Weighted Anderson clusters for a spin-(1, 1, ½) Heisenberg strip with three sites, one triangle and one hexagon per cell

Each cell n ∈ ℤ has spins aₙ, bₙ and cₙ of lengths 1, 1 and ½ (ħ = 1), and

H = Σₙ [aₙ·bₙ + aₙ·cₙ + aₙ·bₙ₊₁ + bₙ·cₙ + cₙ·aₙ₊₂].

Bound the ground-state energy per cell, e, by sharing each coupling among its copies in a finite cluster, equally and then optimally.

Gaps come from the printed, rounded bounds.

If the translates of K add up to H, then e is at least K's lowest level. All bounds are verified and rounded outwards. On the consecutive sites c₁, a₂, b₂, c₂, a₃, b₃ (written c₁…b₃), equal shares give

K = (1/2) (a₂·b₂ + a₃·b₃) + a₂·c₂ + a₂·b₃ + b₂·c₂ + c₁·a₃.

The lowest sectors of K begin at −4.560 for total spin 0 (9 multiplets), −4.352 for 1 (21), −3.432 for 2 (21) and −1.793 for 3 (13). So e ≥ −4.560.

The lowest multiplet has ⟨a₂·b₂⟩ = −0.94 and ⟨a₃·b₃⟩ = −1.18. To first order, moving part of a positive coupling to a copy with a higher mean raises the level. Optimizing and rounding gives

K = a₂·b₂ + a₂·c₂ + a₂·b₃ + b₂·c₂ + c₁·a₃.

The lowest sectors of K begin at −4.5 for total spin 0, −4.5 for 1, −4 for 2 and −2.5 for 3. So e ≥ −4.5.

Matrix-product states of bond dimension χ give e ≤ −2.954 (χ = 2), −3.158 (χ = 4), −3.355 (χ = 8), −3.414 (χ = 16), −3.442 (χ = 32) and −3.462 (χ = 48). For 7 of the 11 clusters tried, picked by their results, the table has the lower bound with equal shares, that level's total spin, and the bound with optimized shares. A gap is the distance to −3.462 as a fraction of |e| ≈ 3.462.

cluster | spins | states | equal shares | total spin | gap | optimized | gap | time
c₁…b₃ | 6 | 324 | −4.560 | 0 | 32% | −4.5 | 30% | 0.04 s
c₁…c₃ | 7 | 648 | −4.247 | ½ | 23% | −4.083 | 18% | 0.05 s
a₁…a₃ | 7 | 972 | −4.263 | 1 | 23% | −4.092 | 18% | 0.1 s
b₁…b₃ | 7 | 972 | −4.446 | 0 | 28% | −4.239 | 22% | 0.07 s
a₁…b₃ | 8 | 2916 | −4.073 | 1 | 18% | −3.978 | 15% | 0.2 s
c₁…b₄ | 9 | 5832 | −4.025 | ½ | 16% | −3.793 | 9.6% | 0.4 s
c₁…c₄ | 10 | 11664 | −3.912 | 0 | 13% | −3.766 | 8.8% | 0.9 s

So −3.766 ≤ e ≤ −3.462. The lower bound comes from the row c₁…c₄, by a separate certificate that is not printed. On a₁…b₃ optimizing gains 0.095. With the rest kept equal, reweighting aₙ·bₙ alone recovers 91% of the unrounded gain; aₙ·cₙ alone, 16%; aₙ·bₙ₊₁ alone, 1%; bₙ·cₙ alone, 4% (separate gains need not add up).

On c₁…c₄, the rounded shares below, listed from left to right, prove e ≥ −3.768. This cluster's −3.766 in the table above uses the shares before rounding. At the optimum, some state of the lowest level gives all copies of a term one mean. The means are uncertified.

term | copies' means at equal shares | new shares | common mean at the optimum | trial state
aₙ·bₙ | −1.28, −0.59, −1.27 | 0.07, 0.77, 0.16 | −1.098 | −1.132
aₙ·cₙ | 0.01, 0.08, −0.33 | 0.13, 0.71, 0.16 | −0.030 | −0.281
aₙ·bₙ₊₁ | −1.53, −1.44 | 0.25, 0.75 | −1.373 | −1.320
bₙ·cₙ | −0.39, −0.78, −0.10 | 0.16, 0.59, 0.25 | −0.470 | −0.036
cₙ·aₙ₊₂ | −0.90, −0.84 | 0.83, 0.17 | −0.795 | −0.694

With coupling J on cₙ·aₙ₊₂, the cluster c₁…b₃ has these rounded best shares. The upper bounds use χ ≤ 16.

J | equal-share bound | shares of aₙ·bₙ | e ≥ | e ≤
0.25 | −3.832 | 1, 0 | −3.75 | −3.056
0.5 | −4.071 | 1, 0 | −4 | −3.125
1.5 | −5.054 | 1, 0 | −5 | −3.790
2 | −5.551 | 1, 0 | −5.5 | −4.211